Casimir bounds for Fe₁₆ as a truncated tetrahedron with capped hexagons

All 16 sites are Fe³⁺ (s = 5/2). H = Σ J Sᵢ·Sⱼ over 42 bonds (model values, cm⁻¹):
J = 10 on the path 1–2–…–16, 1–3, 1–5, 1–6, 1–13, 2–10, 2–12, 2–13, 3–5, 3–10, 4–8, 4–9, 4–10, 5–7, 5–8, 6–13, 6–14, 7–14, 7–15, 8–15, 9–11, 9–15, 10–12, 11–15, 11–16, 12–16, 13–16, 14–16
Bound E₀, the lowest of its 2.8×10¹² energies, by splitting H into solvable pieces.

Bounds, including those in the coupled state's steps, are rounded outwards (lower ones down, upper ones up). Gaps, the slack and its shares come from the printed numbers.

If H is a sum of pieces, E₀ is at least the sum of their lowest eigenvalues. S(A) sums the spins on the sites A, so S(A)² = Σ s(s+1) + 2Σ Sᵢ·Sⱼ. Two such spins of sizes a and b, coupled to c (written a ⊗ b → c), have S(A)·S(B) = [c(c+1) − a(a+1) − b(b+1)]/2. Images are under the 24 symmetries generated by (2 3)(4 12)(5 13)(7 14)(8 16)(9 11), (1 2)(5 10)(6 12)(7 11)(8 9)(14 16) and (1 4 7)(2 9 14)(3 8 6)(10 15 13)(11 16 12).

Minimizing each bond, E₀ ≥ −42×10×(5/2)×(5/2 + 1) = −3675. That would need S₅·S(1,3,4,6,7,8) = −6×8.75 = −52.5, below its minimum −40.

A star is a site with some of its neighbours. A linear program shares the couplings among stars:
  5 S₅·S(1,3,4,6,7,8) ≥ −5×(5/2)×(15 + 1) = −200 [4 images]
  5 S₁·S(2,3,5,6,13) ≥ −5×(5/2)×(25/2 + 1) = −168.75 [12 images]
Pairs in several pieces get their full J: 2×5 = 10 on 1–2, 1–5, 1–6 (and pairs equivalent by symmetry). So E₀ ≥ −4×200 − 12×168.75 = −2825. No weights do better: ⟨Sᵢ·Sⱼ⟩ = −6.25 on 1–2; −20/3 on 1–5; −95/12 on 1–6 (and images) obeys all such inequalities at this energy. But it makes S(1,5,6)² = 26.25 + 2×(−2×20/3 − 95/12) = −16.25, below its minimum 0.75.

Adding triangles:
  2.5 S(1,2,3)² ≥ 2.5×(1/2)×(3/2) = 1.875; likewise S(4,8,9)², S(6,7,14)² and S(11,12,16)²
  2.5 S(1,2,13)² ≥ 2.5×(1/2)×(3/2) = 1.875 [12 images]
  2.5 S(1,5,6)² ≥ 2.5×(1/2)×(3/2) = 1.875 [12 images]
Pairs in several pieces get their full J: 2×5 = 10 on 1–2, 1–5, 1–6 (and pairs equivalent by symmetry). Subtract the squares' s(s+1) terms, 210×8.75 = 1837.5. So E₀ ≥ 4×1.875 + 12×1.875 + 12×1.875 − 1837.5 = −1785. Bicliques such as S(1,2)·S(3,13) gain nothing.

S(A)², S(B)² and S(A)·S(B) commute, so mixed pieces are solvable too, bonded or not:
  10 S₅·S(1,3,4,6,7,8) + 2.1 S(1,3,4,6,7,8)² is least at 5/2 ⊗ 5 → 5/2: 10×(−15) + 2.1×30 = −87 [4 images]
  −2.6 S(1,2,3)·S(4,8,9) + 1.225 S(1,2,3)² + 1.225 S(4,8,9)² is least at 1/2 ⊗ 1/2 → 1: −2.6×0.25 + 1.225×0.75 + 1.225×0.75 = 1.1875 [6 images]
  −0.8 S(1,6)·S(2,7,8,12) + 0.4 S(1,6)² + 0.325 S(2,7,8,12)² is least at 0 ⊗ 0 → 0: −0.8×0 + 0.4×0 + 0.325×0 = 0 [12 images]
  0.05 S₁·S₂ ≥ −0.05×(5/2)×(5/2 + 1) = −0.4375 [12 images]
Pairs in several pieces get their full J: 4.2 + 3×2.45 + 0.05 − 2×0.8 = 10 on 1–2; 4.2 − 2×0.8 − 2.6 = 0 on 1–4, 1–8; 2×4.2 + 2×0.8 + 4×0.65 − 2.6 = 10 on 1–6; 4×0.65 − 2.6 = 0 on 1–9 (and pairs equivalent by symmetry). Subtract the squares' s(s+1) terms, 119.7×8.75 = 1047.375. So E₀ ≥ −4×87 + 6×1.1875 − 12×0.4375 − 1047.375 = −1393.5.

Any state's mean energy bounds E₀ from above. A collinear state with 2, 3, 4, 6, 8, 11, 12, 14 down frustrates 14 bonds and gives −28×62.5 + 14×62.5 = −875. In a coupled state Sᵢ acts as gᵢS(A) (projection theorem), with g = 1 at first. Joining A to B adds the energy K times the product S(A)·S(B), where K = Σ J gᵢgⱼ over the bonds between them:
  Align S(2,3) to 5: g = 1/2, inner bonds 10×6.25 = 62.5.
  Align S(4,12) to 5: g = 1/2.
  Align S(5,13) to 5: g = 1/2.
  Align S(7,9,16) to 15/2: g = 1/3.
  Align S(8,11,14) to 15/2: g = 1/3.
  S(7,9,16) with S(8,11,14), 15/2 ⊗ 15/2 → 6: product (42 − 63.75 − 63.75)/2 = −42.75, K = 6×10×(1/3)×(1/3) = 20/3, energy −285; g scales by 1/2 and 1/2.
  S(7,8,9,11,14,16) with S₁₅, 6 ⊗ 5/2 → 7/2: product (15.75 − 42 − 8.75)/2 = −17.5, K = 6×10×(1/6) = 10, energy −175; g scales by (42 − 17.5)/15.75 = 14/9 and −5/9.
  S(2,3) with S(7,8,9,11,14,15,16), 5 ⊗ 7/2 → 17/2: product (80.75 − 30 − 15.75)/2 = 17.5, K = 0, energy 0; g scales by (30 + 17.5)/80.75 = 10/17 and 7/17.
  S₁ with S(2,3,7,8,9,11,14,15,16), 5/2 ⊗ 17/2 → 6: product (42 − 8.75 − 80.75)/2 = −23.75, K = 2×10×(5/17) = 100/17, energy −2375/17; g scales by (8.75 − 23.75)/42 = −5/14 and 19/14.
  S(1,2,3,7,8,9,11,14,15,16) with S(4,12), 6 ⊗ 5 → 6: product (42 − 42 − 30)/2 = −15, K = 2×10×(95/238)×(1/2) + 4×10×(133/918)×(1/2) > 6.88920, energy < −103.338; g scales by (42 − 15)/42 = 9/14 and 5/14.
  S(1,2,3,4,7,8,9,11,12,14,15,16) with S₁₀, 6 ⊗ 5/2 → 7/2: product (15.75 − 42 − 8.75)/2 = −17.5, K = 2×10×(855/3332) + 2×10×(5/28) + 2×10×(19/204) > 10.56622, energy < −184.908; g scales by (42 − 17.5)/15.75 = 14/9 and −5/9.
  S(1,2,3,4,7…12,14,15,16) with S₆, 7/2 ⊗ 5/2 → 6: product (42 − 15.75 − 8.75)/2 = 8.75, K = 10×(−5/14) + 2×10×(133/918) < −0.6738, energy < −5.895; g scales by (15.75 + 8.75)/42 = 7/12 and 5/12.
  S(1,2,3,4,6…12,14,15,16) with S(5,13), 6 ⊗ 5 → 1: product (2 − 42 − 30)/2 = −35, K = 2×10×(−5/24)×(1/2) + 2×10×(95/408)×(1/2) + 2×10×(35/216)×(1/2) + 2×10×(5/12)×(1/2) + 4×10×(931/11016)×(1/2) > 7.72240, energy < −270.284.
So E₀ ≤ 62.5 − 285 − 175 − 2375/17 − 103.338 − 184.908 − 5.895 − 270.284 < −1101.6, with S = 1.

method | certified E₀ | relative gap to −1200.6
42 bonds | ≥ −3675.0 | 206%
+ 540 stars | ≥ −2825.0 | 135%
+ 28 triangles | ≥ −1785.0 | 49%
+ 42 bicliques | ≥ −1785.0 | 49%
34 pieces as above | ≥ −1393.5 | 16%
best mixed pieces found on pairs, ≤ 6 connected sites, stars or bicliques (0.2 s) | ≥ −1379.4 | 15%
SDP, ⟨O†O⟩ ≥ 0 for O linear in the spins (9 moments, <0.1 s) | ≥ −1470.1 | 22%
SDP, O quadratic (357 moments, 0.7 s) | ≥ −1274.0 | 6.1%
collinear | ≤ −875.0 | 27%
coupled | ≤ −1101.6 | 8.2%
matrix-product state (80 multiplets kept, S = 1, 10 s) | ≤ −1200.6 | 0

Uncertified ⟨Sᵢ·Sⱼ⟩, averaged over images, in the matrix-product state (coupled state in brackets): −2.71 (−1.98) on 1–2, −2.70 (−2.63) on 1–5, −3.82 (−3.89) on 1–6. The last split's slack, −1200.6 + 1393.5 = 192.9, divides among its pieces by how far their means in that state (from unrounded correlations) exceed their minima:
piece | mean | minimum | share with images
−0.8 S(1,6)·S(2,7,8,12) + 0.4 S(1,6)² + 0.325 S(2,7,8,12)² | 7.15 | 0 | 44%
−2.6 S(1,2,3)·S(4,8,9) + 1.225 S(1,2,3)² + 1.225 S(4,8,9)² | 12.8 | 1.1875 | 36%
10 S₅·S(1,3,4,6,7,8) + 2.1 S(1,3,4,6,7,8)² | −78.6 | −87 | 17%
0.05 S₁·S₂ | −0.14 | −0.4375 | 2%
Rounding makes the shares total 99%.